A Delsarte–Yudin test of the axes through a Reed–Solomon code of length 4 and dimension 2 over GF(11) as a ground state of 1/r² on ℝP³⁹

N = 121 undirected axes in ℝ⁴⁰ act as classical particles. Two at an angle θ have the distance r = sin θ. The energy E sums 1/r² over all 7260 pairs, and E₀ is its minimum. The candidate is the axes through the values of all polynomials of degree below 2 over GF(11) at 4 fixed points, with each symbol replaced by a vertex of a regular simplex in ℝ¹⁰ centred at 0 and the whole vector normalized.

Bounds are rounded outwards (lower ones down, upper ones up). Unlike other decimals, differences from a bound (also as percentages) use its printed value.

Words that differ in w places have the inner product 1 − (11/40)w. Any 2 symbols determine a word, so inclusion–exclusion counts its partners as 40 at w = 3, 80 at w = 4. For axes these inner products are squared.

With t = cos²θ, a pair has f(t) = 1/(1 − t). The zonal polynomials of ℝP³⁹ are P₁ = (40t − 1)/39, P₂ = (616t² − 84t + 1)/533, P₃ = (32384t³ − 10120t² + 660t − 5)/22919, … Decimals are calculated from unrounded values, and then rounded.
t | partners n | f | P₁ | P₂ | P₃
1/100 | 80 | 100/99 | −1/65 | 277/666250 | 2.7069×10⁻⁵
49/1600 | 40 | 1600/1551 | 3/520 | −0.0018663 | 0.00029021
So E/N = ½ Σ n f = 284000/4653. The candidate's structure factors S_k = 1 + Σ n P_k are S₁ = 0, S₂ = 0.95861, S₃ = 1.0138, so it's a 1-design. Any configuration's S_k are sums of squares, and for h = Σ c_k P_k,
2E/N = 121c₀ − h(1) + Σ n (f − h) + Σ_(k≥1) c_k S_k.
A bound needs h ≤ f and c₁, c₂, … ≥ 0.

Interpolating f at its own 1/100, 1/100, 49/1600, 49/1600 gives Newton coefficients 100/99, 10000/9801, 1.052538, 1.0857904, and h = 1.0270023 + 1.1311948 P₁ + 1.1567479 P₂ + 0.76844211 P₃. It proves E₀/N ≥ 60.0919, and misses the candidate by (c₂S₂ + c₃S₃)/2 ≈ 0.944.

With S₁ = 0 the 120 partners have the mean t = 27/1600, so Jensen's inequality suggests a tangent nearby. At t = 1/59, f = 59/58 and f′ = 3481/3364, so the tangent is h = 138001/134560 + (135759/134560) P₁. The slack f − h = (3481/3364)(t − 1/59)²/(1 − t) is nonnegative on [0, 1). Hence E₀/N ≥ (121c₀ − h(1))/2 = (121 × 138001/134560 − 59/29)/2, and
61.02987 ≤ E₀/N ≤ 61.03590.

These bounds differ by 0.00603, which is 1.0% of the 0.586 saved over random positions. Of the slack, 33.6% comes from t = 1/100 and 66.4% from t = 49/1600.